Raising a 2-RDM bound without knowing the answer: 7 electrons in 6 orbitals of CuCN⁺

CuCN⁺. Bond lengths in Å: C–N 1.17. We keep 7 electrons in 6 delocalized ROHF/def2-SVP orbitals of the doublet, named by their main parts, and freeze the other 34. Filled in the mean field: 1 = sp(N) − sp(C), 2 = sp(N) + sp(C), 3 = π(C–N). Half filled: 4 = π′(C–N). Empty: 5 = π*(C–N), 6 = π*′(C–N).

H = Σ h_pq E_pq + ½ Σ (pq|rs)(E_pq E_rs − δ_qr E_ps), where E_pq = a_p†a_q + b_p†b_q, and a and b annihilate up and down electrons. Our bounds are for this finite model, defined by these rounded integrals, with h_pq = h_qp, (pq|rs) = (qp|rs) = (rs|pq) and all others zero. All energies are in millihartree.
h11 = −3467, h22 = −3371, h33 = −3542, h44 = −3560, h55 = −3168, h66 = −3140, h12 = −247, h35 = 210, h46 = 198
(11|11) = 488, (11|22) = 482, (11|33) = 454, (11|44) = 457, (11|55) = 475, (11|66) = 471, (22|22) = 481, (22|33) = 441, (22|44) = 443, (22|55) = 466, (22|66) = 463, (33|33) = 548, (33|44) = 508, (33|55) = 527, (33|66) = 483, (44|44) = 562, (44|55) = 490, (44|66) = 519, (55|55) = 547, (55|66) = 502, (66|66) = 545
(12|12) = 222, (13|13) = 37, (14|14) = 37, (15|15) = 66, (16|16) = 65, (23|23) = 30, (24|24) = 30, (25|25) = 41, (26|26) = 40, (34|34) = 23, (35|35) = 153, (36|36) = 15, (45|45) = 15, (46|46) = 146, (56|56) = 21
(11|12) = 49, (11|35) = −35, (11|46) = −37, (22|12) = 27, (22|35) = −22, (22|46) = −25, (33|12) = 57, (33|35) = −51, (33|46) = −46, (44|12) = 75, (44|35) = −59, (44|46) = −70, (55|12) = 14, (55|35) = −9, (55|46) = −13, (66|12) = −3, (66|35) = 4, (66|46) = 4
(12|35) = −146, (12|46) = −142, (13|15) = −7, (13|23) = 10, (13|25) = −36, (14|16) = −10, (14|24) = 15, (14|26) = −35, (15|23) = −43, (15|25) = −1, (16|24) = −40, (16|26) = −6, (23|25) = −4, (24|26) = −5, (34|36) = −3, (34|45) = −6, (34|56) = 18, (35|46) = 120, (36|45) = 15, (36|56) = 2

We want a good lower bound on the energy E of the lowest doublet, and will compare with a trial state only at the end. The variational 2-RDM (two-electron reduced density matrix) lower bound, or bootstrap, is a semidefinite program. Its unknowns are the one- and two-body moments (expectation values), and it minimizes ⟨H⟩ under conditions that the true state meets. The moments that it finds, the minimizer, need not be those of any state. They can be taken real, and averaged over spin rotations and the changes of orbitals' signs that leave H unchanged. For an open shell, averaging over rotations makes the program smaller but the bound weaker. We start with the sum rules ⟨N⟩ = 7, ⟨E_pq N⟩ = 7⟨E_pq⟩ and ⟨S²⟩ = ¾, and with ⟨O†O⟩ ≥ 0 for every O that removes two electrons (the P condition), adds two (Q) or moves one (G). At each step we try further conditions, going on to larger ones, up to a limit, if none gains much. We shortlist them by their results, and from that list keep the cheapest that gains at least two thirds as much as the best.

For orbital 1, say, n1 = E11, m1 = 2 − n1, q1 = n1 − 1, S1 is its spin, and z1, s1 and d1 project on zero, single and double occupation. Numbers are computed in floating point unless they are called proved. Proved bounds are rounded outwards. Unproved energies and gains can be off by 1 in their last digit, as we round them so that they add up. Working uses the printed numbers, an expectation value given without working uses the unrounded moments, and a 0 may be a small number rounded.

Step 1. P, Q and G give −15236.957. We show a few of the moments, rounded, in units of 10⁻⁴.
moment | meaning | minimizer
m3 | holes in π(C–N) | 4701
q4 | excess electrons in π′(C–N) | 4324
n6 | electrons in π*′(C–N) | 698
m3q4 | holes in π(C–N) times excess electrons in π′(C–N) | 4286
m3n5 | holes in π(C–N) times electrons in π*(C–N) | 1057
n5n6 | electrons in π*(C–N) times electrons in π*′(C–N) | 1020
S3·S5 | spin correlation of π(C–N) and π*(C–N) | −232
S4·S6 | spin correlation of π′(C–N) and π*′(C–N) | −223
S1·S2 | spin correlation of orbital 1 and orbital 2 | −134
E53E64 | electrons from π(C–N) to π*(C–N) and from π′(C–N) to π*′(C–N) | −3061
E53² | a pair from π(C–N) to π*(C–N) | −2170
E64² | a pair from π′(C–N) to π*′(C–N) | −1882

Erdahl's T1 condition is ⟨O†O + OO†⟩ ≥ 0 for any sum O of products of three annihilators. The three-body terms cancel. T2 is like T1, but for products of a creator followed by two annihilators. The negative eigenvalues of the whole T1 matrix, over spin orbitals, add up to −6294 in those units, with most weight on products of the orbitals 135 (11%), 146 (8%), 156 (7%) and 235 (6%). Those of T2 add up to −21885, led by 5†46 (6%), 6†35 (5%), 5†35 (4%) and 6†46 (4%).

To find the numbered tests, we scan thousands of simple inequalities at the minimizer, and pick a few that it breaks, favouring short ones with a large estimated gain.

(1) The spin of orbital 2 can couple to orbital 1 only while that holds one electron, and S1·S2 is −¾ in a singlet and ¼ in a triplet. So S1·S2 ≥ −¾ s1.
⟨¾ s1 + S1·S2⟩ = ¾(69) + (−134) ≈ −82, which is impossible.

(2) An odd number of electrons in π(C–N), π*(C–N) and π*′(C–N) leaves a net spin. With Y = m3 − n5 + n6 − 1 and T = S3 + S5 − S6, Y + 2Tz is odd, so its square is at least 1, and averaging over rotations gives 3Y² + 4T² ≥ 3.
⟨Y²⟩ = ⟨1 − m3 + 3 n5 − n6 + 2 z3 + 2 d5 + 2 d6 − 2 m3n5 + 2 m3n6 − 2 n5n6⟩ = 10000 − 4701 + 3(690) − 698 + 2(127) + 2(323) + 2(313) − 2(1057) + 2(473) − 2(1020) = 4989
⟨T²⟩ = ⟨¾ s3 + ¾ s5 + ¾ s6 + 2 S3·S5 − 2 S3·S6 − 2 S5·S6⟩ = ¾(4448) + ¾(43) + ¾(71) + 2(−232) − 2(75) − 2(−16) = 2839.5
⟨3Y² + 4T² − 3⟩ = 3(4989) + 4(2839.5) − 30000 = −3675, which is impossible.

T2′ extends T2 by letting each of its two squares add its own single annihilators, on any of the same orbitals, to O. Braces limit O to some orbitals. Three sets in braces give the orbitals for each of O's three factors. Doublet or quartet limits O to that spin. We can ask that a few orbitals have a positive reduced density matrix, with only the electron numbers and spins that the other orbitals can complete. Its higher moments are new unknowns, shared with any other condition on those orbitals.
A condition's cost is its number of Lagrange multipliers: one for an equation or inequality, and r(r + 1)/2 for each spin block with r rows, which makes 2034 for P, Q and G. Its least eigenvalue is that of its matrix at the current minimizer, in the moments' units, with a row for each distinct product of operators. Its gain is the rise in the bound when we add it and solve again. A density matrix has a row for each allowed state. Higher moments are chosen to make the least eigenvalue as large as possible, even where kept conditions share them.
To search for good orbitals for a type of condition, we estimate the gains of many choices, solve with up to three of the most promising, and list the best. Other candidates may just take the orbitals of a numbered test. In all we solve with 10 conditions, and list 7.
condition | cost | least eigenvalue | gain
density matrix of {1,2} | 15 | −33 | 0.553
(1) for every choice of orbitals | 30 | – | 1.732
T1 on {1,3,5} | 37 | −125 | 1.663
(2) for every choice of orbitals | 60 | – | 2.773
quartet T2 on {5,6}†{3,5,6}{4,5,6} | 78 | −190 | 6.868
T2 on {4,5,6}†{3}{5,6} | 99 | −209 | 4.676
T2′ on {5,6}†{3}{5,6} | 115 | −190 | 3.855
We keep quartet T2 on {5,6}†{3,5,6}{4,5,6}, and the bound rises to −15230.089.

Step 2. The unit is now 10⁻³. From here on we mostly pick moments that have changed a lot, or that a test below depends on.
moment | meaning | last minimizer | minimizer
s4 | π′(C–N) singly occupied | 548 | 591
S2·S3 | spin correlation of orbital 2 and π(C–N) | 10 | −11
S3·S4 | spin correlation of π(C–N) and π′(C–N) | −4 | 19
S4·S5 | spin correlation of π′(C–N) and π*(C–N) | 7 | 11
E53E46 | electrons from π(C–N) to π*(C–N) and from π*′(C–N) to π′(C–N) | 87 | 73

The negative eigenvalues of T1 add up to −436, led by 146 (11%), 135 (11%), 446 (10%) and 335 (9%). Those of T2 add up to −786, led by 5†46 (7%), 6†35 (6%), 6†36 (5%) and 6†46 (5%).

(3) The spin of π′(C–N) can couple to π*(C–N) only while that holds one electron. So S4·S5 ≤ ¼ s5.
⟨¼ s5 − S4·S5⟩ = ¼(16) − 11 = −7, which is impossible.

(4) An odd number of electrons in orbitals 1 and 2 leaves a net spin. With Y = m1 + m2 − 2 q4 − 2 n6 + 1 and T = S1 + S2, Y + 2Tz is odd, so 3Y² + 4T² ≥ 3.
⟨Y²⟩ = ⟨5 + 3 m1 + 3 m2 − 4 q4 + 2 z1 + 2 z2 − 4 s4 + 8 d6 + 2 m1m2 − 4 m1q4 − 4 m1n6 − 4 m2q4 − 4 m2n6 + 8 q4n6⟩ = 5000 + 3(45) + 3(57) − 4(392) + 2(18) + 2(7) − 4(591) + 8(28) + 2(22) − 4(20) − 4(53) − 4(41) − 4(32) + 8(−52) = 692
⟨T²⟩ = ⟨¾ s1 + ¾ s2 + 2 S1·S2⟩ = ¾(10) + ¾(44) + 2(−13) = 14.5
⟨3Y² + 4T² − 3⟩ = 3(692) + 4(14.5) − 3000 = −866, which is impossible.

(5) X = q4 + n6, the electrons in π′(C–N) and π*′(C–N) less 1, takes integer values, so X² ≥ X.
⟨X⟩ = ⟨q4 + n6⟩ = 392 + 72 = 464
⟨X²⟩ = ⟨1 + n6 − s4 + 2 d6 + 2 q4n6⟩ = 1000 + 72 − 591 + 2(28) + 2(−52) = 433
⟨½X(X − 1)⟩ = ½(433) − ½(464) = −15.5, which is impossible.

We solve with 17 conditions, and list 10.
condition | cost | least eigenvalue | gain
(3) alone | 1 | – | 0.592
(4) alone | 1 | – | 2.073
density matrix of {4,6} | 15 | −4.5 | 0.458
(3) for every choice of orbitals | 30 | – | 0.776
T1 on {5}{2,3}{1,2,3,4} | 93 | −16 | 1.888
T2 on {4,5,6}†{3}{5,6} | 99 | −13 | 1.586
T2 on {4,6}†{3,5}{4,6} | 172 | −16 | 1.998
T1 on {1,2,3,5} | 220 | −19 | 2.607
T2′ on {4,5,6}†{5}{3,4,5} | 297 | −12 | 1.728
density matrices of {3,4,6}, {3,5,6} and {4,5,6} | 312 | −1.2 | 4.274
We keep the density matrices of {3,4,6}, {3,5,6} and {4,5,6}, and the bound rises to −15225.815.

Step 3. The unit is now 10⁻⁴.
moment | meaning | last minimizer | minimizer
m1 | holes in orbital 1 | 452 | 325
z2 | orbital 2 empty | 66 | 33
S1·S3 | spin correlation of orbital 1 and π(C–N) | −89 | 14
S2·S3 | spin correlation of orbital 2 and π(C–N) | −113 | −4
E61E42 | electrons from orbital 1 to π*′(C–N) and from orbital 2 to π′(C–N) | 717 | 899

The negative eigenvalues of T1 add up to −2401, led by 156 (24%), 135 (9%), 146 (9%) and 235 (6%). Those of T2 add up to −4295, led by 1†12 (7%), 5†35 (5%), 3†16 (5%) and 2†15 (5%).

(6) An orbital that is empty or doubly occupied acts as a spin ½ (Anderson's pseudospin), which adding a pair flips. W = ¼[(n1 − 1)(n2 − 1) + (E12² + E21²)] is a product of the pseudospins of orbitals 1 and 2. It is ¼ or −¾ if neither is singly occupied, and otherwise 0. So W ≤ ¼(1 − s2).
⟨¼(1 − s2) − W⟩ = ⟨¼ m1 + ½ z2 − ¼ m1m2 − ½ E21²⟩ = ¼(325) + ½(33) − ¼(274) − ½(127) ≈ −34, which is impossible.

We solve with 20 conditions, and list 12.
condition | cost | least eigenvalue | gain
(6) alone | 1 | – | 0.248
(6) for every choice of orbitals | 30 | – | 0.248
T1 on {2,3,5} | 37 | −51 | 0.112
T1 on {1,2,3,5} | 220 | −56 | 0.956
quartet T2 on {1,2,4}†{1,3,5,6}{2,3,5,6} | 465 | −55 | 0.437
T2 on {1,2}†{1,2,3}{1,2,5} | 484 | −70 | 0.950
T2′ on {1,2}†{1,2}{2,3,5} | 520 | −70 | 0.885
T1 on {3,4}{5,6}{1,2,3,4,6} | 543 | −86 | 1.325
T2 on {1,2,3}†{1,2}{1,2,3,5} | 786 | −80 | 1.115
T1 on {1,3,4,5,6} | 875 | −128 | 2.047
quartet T2 on {1,2,3,4,5}†{1,3,5,6}{2,3,5,6} | 1275 | −58 | 0.850
T1 on {3,4,5,6}{3,4,5,6}{1,2,4,5,6} | 1514 | −97 | 4.600
We keep T1 on {3,4,5,6}{3,4,5,6}{1,2,4,5,6}, and the bound rises to −15221.215.

Step 4.
moment | meaning | last minimizer | minimizer
m1m3 | holes in orbital 1 times holes in π(C–N) | 265 | 130
m1n5 | holes in orbital 1 times electrons in π*(C–N) | 521 | 322
S2·S4 | spin correlation of orbital 2 and π′(C–N) | −22 | 4
S2·S5 | spin correlation of orbital 2 and π*(C–N) | 60 | 9
E53E46 | electrons from π(C–N) to π*(C–N) and from π*′(C–N) to π′(C–N) | 691 | 587

The negative eigenvalues of T2 add up to −821, led by 6†46 (13%), 5†35 (12%), 1†12 (10%) and 6†36 (9%).

(7) Let T = S4 + S6, the spin of π′(C–N) and π*′(C–N), and R = S − T. They must couple to spin ½, so T·S = ½(S² + T² − R²) is 0 if T² = 0, and otherwise has these ranges: T² = ¾, −¼ to ¾; T² = 2, −½ to 1. So T² − T·S ≥ 0.
⟨T·R⟩ = ⟨S1·S4 + S2·S4 + S3·S4 + S4·S5 + S1·S6 + S2·S6 + S3·S6 + S5·S6⟩ = −5 + 4 + 73 + 40 + (−1) + 12 + 19 + (−47) = 95
With T·S = T² + T·R, ⟨T² − T·S⟩ = ⟨−T·R⟩ = −95, which is impossible.

(8) An odd number of electrons in orbitals 1, 2, 3 and 5 leaves a net spin. With Y = m1 + m2 + m3 − n5 − 1 and T = S1 + S2 − S3 − S5, Y + 2Tz is odd, so 3Y² + 4T² ≥ 3.
⟨Y²⟩ = ⟨1 − m1 − m2 − m3 + 3 n5 + 2 z1 + 2 z2 + 2 z3 + 2 d5 + 2 m1m2 + 2 m1m3 − 2 m1n5 + 2 m2m3 − 2 m2n5 − 2 m3n5⟩ = 10000 − 368 − 407 − 4110 + 3(694) + 2(107) + 2(63) + 2(192) + 2(256) + 2(181) + 2(130) − 2(322) + 2(171) − 2(331) − 2(1045) = 6001
⟨T²⟩ = ⟨¾ s1 + ¾ s2 + ¾ s3 + ¾ s5 + 2 S1·S2 − 2 S1·S3 − 2 S1·S5 − 2 S2·S3 − 2 S2·S5 + 2 S3·S5⟩ = ¾(154) + ¾(282) + ¾(3726) + ¾(182) + 2(−135) − 2(−3) − 2(−2) − 2(−3) − 2(9) + 2(−108) = 2770
⟨3Y² + 4T² − 3⟩ = 3(6001) + 4(2770) − 30000 = −917, which is impossible.

condition | cost | least eigenvalue | gain
(8) alone | 1 | – | 0.507
(7) for every choice of orbitals | 15 | – | 0.673
density matrix of {1,2,3,5} | 846 | −1.6 | 2.736
T2 on {3,4,5,6}†{5,6}{3,4,5,6} | 1386 | −39 | 0.622
density matrices of {1,2,4,6} and {3,4,5,6} | 1692 | −3.3 | 10.636
quartet T2 on {1,4,5,6}†{1,3,4,5,6}{2,3,4,5,6} | 1830 | −15 | 0.286
We keep the density matrices of {1,2,4,6} and {3,4,5,6}, and the bound rises to −15210.579.

Step 5. The unit is now 10⁻³.
moment | meaning | last minimizer | minimizer
m3 | holes in π(C–N) | 411 | 189
q4 | excess electrons in π′(C–N) | 360 | 118
s4 | π′(C–N) singly occupied | 613 | 840
E53² | a pair from π(C–N) to π*(C–N) | −205 | −258
E53E46 | electrons from π(C–N) to π*(C–N) and from π*′(C–N) to π′(C–N) | 59 | 37

The whole T1 matrix has hardly any negative part. The negative eigenvalues of T2 add up to −10, led by 5†35 (14%), 1†15 (12%), 1†25 (12%) and 1†13 (11%).

We solve with 10 conditions, and list 6.
condition | cost | least eigenvalue | gain
T1 on {1,2,3,4} | 220 | 86 | 0.000
density matrix of {1,2,3,5} | 846 | −0.08 | 1.089
T2′ on {1,2,3,5}†{1,3,5}{2,3,5} | 2380 | −1.8 | 0.126
all of T1 | 2695 | −0.16 | 0.011
T2′ on {1,2,3,5,6}†{1,3,5}{2,3,5} | 3705 | −1.8 | 0.126
T2′ on {1,2,3,5,6}†{2,3,5,6}{1,3,4,5,6} | 16513 | −3.9 | 0.532
We keep the density matrix of {1,2,3,5}, and the bound rises to −15209.490.

We stop here, as the conditions' gains have become small next to their total so far.

How much is still missing? The bound has risen by 27.467, while the sum of T2's negative eigenvalues, in units of 10⁻⁴, has gone from −21885 to −16. But that sum can't see what T2 itself misses, so a small one doesn't mean a small gap. To know, we need an upper bound.
A configuration lists the number of electrons in each orbital. The upper bound comes from a trial state, here the lowest doublet eigenvector, at −15206.764. Its main configurations, with their weights rounded down, are 222100 94.4%, 220120 2.1%, 221011 1.8%, 112201 0.55%, 022102 0.31%, 022120 0.22%. So the gap was 30.193 and is now 2.726, with 91% of it closed.

These five additions cost 4442. Leaving out each addition in turn would lose 0.000, 0.000, 0.009, 8.989 and 1.089. So the density matrices of {3,4,6}, {3,5,6} and {4,5,6}, for one, could now be dropped. For comparison, P, Q and G would leave 14.821 with all of T1 at a cost of 2695, or 2.147 with all of T2′ at a cost of 30201.

For the member of the multiplet with Sz = S, which S₊ annihilates, instead of the average over rotations, P, Q and G alone would cost 5772 and leave an energy gap of 11.479.

For the conditions that we kept, the Lagrange multipliers write H as a constant plus terms with nonnegative expectation values (a sum-of-squares certificate, too long to print). Rounding them and the trial state, checking in exact arithmetic and rounding the result outwards proves −15209.490 ≤ E ≤ −15206.764.
Evaluating the certificate in the trial state shows where the remaining gap is, rounded so as to add up: 0.183 in P, 0.107 in Q, 1.580 in G, 0.020 in the density matrices of {3,4,6}, {3,5,6} and {4,5,6}, 0.012 in T1 on {3,4,5,6}{3,4,5,6}{1,2,4,5,6}, 0.679 in the density matrices of {1,2,4,6} and {3,4,5,6} and 0.145 in the density matrix of {1,2,3,5}. The other condition has under 0.001.